Ground-state bootstrap of three planar rotors with nematic coupling

The angles φⱼ have period 2π, and nⱼ = −i ∂/∂φⱼ has no cut-off. H = n₁² + n₂² + n₃² + V, with
  V = −2 cos 3φ₁ − 2 cos 3φ₂ − 2 cos 3φ₃ − 2 cos(2φ₁ − 2φ₃) − 2 cos(2φ₁ − 2φ₂) − 2 cos(2φ₂ − 2φ₃).
Bound the ground energy E₀ on both sides.

Bounds are rounded outwards (lower ones down, upper ones up). Gaps and growth factors come from the printed numbers.

The ground state is invariant under (φ₁, φ₂, φ₃) → (−φ₁, −φ₂, −φ₃), (φ₂, φ₃) → (φ₃, φ₂) and (φ₁, φ₂) → (φ₂, φ₁). For an angle θ, write i[H, θ] = 2κm with [θ, m] = i, and V′ = i[m, V]. The stationarity of m sin tθ is the recursion 2κt⟨m cos tθ m⟩ = ⟨V′ sin tθ⟩ − ½κt³⟨cos tθ⟩. For instance, at t = 1:
  θ = 3φ₁: κ = 9, m = (1/3)n₁, V′ = (6 sin 3φ₁ + 4 sin(2φ₁ − 2φ₃) + 4 sin(2φ₁ − 2φ₂))/3
    ⟨m cos θ m⟩ = (6 − 27⟨cos 3φ₁⟩ + 4⟨cos(φ₁ + 2φ₂)⟩ + 4⟨cos(φ₁ + 2φ₃)⟩ − 6⟨cos 6φ₁⟩ − 4⟨cos(5φ₁ − 2φ₃)⟩ − 4⟨cos(5φ₁ − 2φ₂)⟩)/108
  θ = 2φ₁ − 2φ₃: κ = 8, m = 0.25n₁ − 0.25n₃, V′ = 1.5 sin 3φ₁ − 1.5 sin 3φ₃ + 2 sin(2φ₁ − 2φ₃) + sin(2φ₁ − 2φ₂) + sin(2φ₂ − 2φ₃)
    ⟨m cos θ m⟩ = (4 + 3⟨cos(2φ₁ + φ₃)⟩ + 3⟨cos(φ₁ + 2φ₃)⟩ − 16⟨cos(2φ₁ − 2φ₃)⟩ + 2⟨cos(2φ₁ − 2φ₂)⟩ + 2⟨cos(2φ₂ − 2φ₃)⟩ − 3⟨cos(5φ₁ − 2φ₃)⟩ − 3⟨cos(2φ₁ − 5φ₃)⟩ − 4⟨cos(4φ₁ − 4φ₃)⟩ − 2⟨cos(4φ₁ − 2φ₂ − 2φ₃)⟩ − 2⟨cos(2φ₁ + 2φ₂ − 4φ₃)⟩)/64

For a real periodic F, H is the local energy ε = (H exp F)/exp F plus a positive form in the operators ∂ⱼ − ∂ⱼF. Take
  F = 0.21 cos 3φ₁ + 0.21 cos 3φ₂ + 0.21 cos 3φ₃ + 0.15 cos(2φ₁ − 2φ₃) + 0.15 cos(2φ₁ − 2φ₂) + 0.15 cos(2φ₂ − 2φ₃)
  ∂₁F = −0.63 sin 3φ₁ − 0.3 sin(2φ₁ − 2φ₃) − 0.3 sin(2φ₁ − 2φ₂)
  ∂₂F = −0.63 sin 3φ₂ + 0.3 sin(2φ₁ − 2φ₂) − 0.3 sin(2φ₂ − 2φ₃)
  ∂₃F = −0.63 sin 3φ₃ + 0.3 sin(2φ₁ − 2φ₃) + 0.3 sin(2φ₂ − 2φ₃)
  ε = −0.86535 − 0.11 cos 3φ₁ − 0.189 cos(2φ₁ + φ₂) − 0.189 cos(2φ₁ + φ₃) − 0.189 cos(φ₁ + 2φ₂) − 0.189 cos(φ₁ + 2φ₃) − 0.11 cos 3φ₂ − 0.189 cos(2φ₂ + φ₃) − 0.189 cos(φ₂ + 2φ₃) − 0.11 cos 3φ₃ − 0.89 cos(2φ₁ − 2φ₃) − 0.89 cos(2φ₁ − 2φ₂) − 0.89 cos(2φ₂ − 2φ₃) + 0.19845 cos 6φ₁ + 0.19845 cos 6φ₂ + 0.19845 cos 6φ₃ + 0.189 cos(5φ₁ − 2φ₃) + 0.189 cos(5φ₁ − 2φ₂) + 0.189 cos(2φ₁ − 5φ₃) + 0.189 cos(2φ₁ − 5φ₂) + 0.189 cos(5φ₂ − 2φ₃) + 0.189 cos(2φ₂ − 5φ₃) + 0.09 cos(4φ₁ − 4φ₃) + 0.09 cos(4φ₁ − 2φ₂ − 2φ₃) + 0.09 cos(4φ₁ − 4φ₂) + 0.09 cos(2φ₁ + 2φ₂ − 4φ₃) + 0.09 cos(2φ₁ − 4φ₂ + 2φ₃) + 0.09 cos(4φ₂ − 4φ₃)
A sum of squares proves ε ≥ −4, so E₀ ≥ −4.

At level L, an operator O combines products of up to L of V's exponentials, and of up to L − 1 with one nⱼ. Every state has ⟨O†O⟩ ≥ 0, and the ground state is stationary and has ⟨O†[H, O]⟩ ≥ 0 too. The least and greatest ⟨H⟩ that they allow bound E₀, by exactly checked semidefinite duals. The gap is from the lower bound to the best trial energy, relative to the energy gained from V, −E₀ ≈ 1.85.

L | operators | lower, from ⟨O†O⟩ alone | lower | upper | gap | seconds
1 | 16 | −3.87 | −3.03 | none | 0.64 | 0.2
2 | 118 | −2.11 | −2.03 | 5.28 | 0.097 | 7

Trial states give E₀ ≤ −1.55 (a product state) and E₀ ≤ −1.85 (all |nⱼ| ≤ 13). With constraints left out at level 2:

restriction | lower | distance from the best trial energy grows by
no exponential multiplies an nⱼ | −2.26 | ×2.3
only multiples of one term's angle | −2.29 | ×2.4
no product of two exponentials | −2.37 | ×2.9
no new operator uses 3φ₁, 3φ₂ or 3φ₃ | −2.46 | ×3.4
no new operator uses 2φ₁ − 2φ₃, 2φ₁ − 2φ₂ or 2φ₂ − 2φ₃ | −2.44 | ×3.3

The constraints bound other means too. The last two columns are uncertified.

mean of | certified at level 2, with ⟨H⟩ ≤ the trial energy | an optimum of ⟨O†O⟩ ≥ 0 at level 1 | product state
cos(2φ₁ − 2φ₂) | [0.34, 0.55] | 0.54 | 0.46
cos 3φ₁ | [0.27, 0.45] | 0.49 | 0.44
n₁² | [0.65, 1.35] | 0.78 | 1.29
n₁n₂ | [−0.27, −0.06] | −0.13 | 0 within 10⁻⁴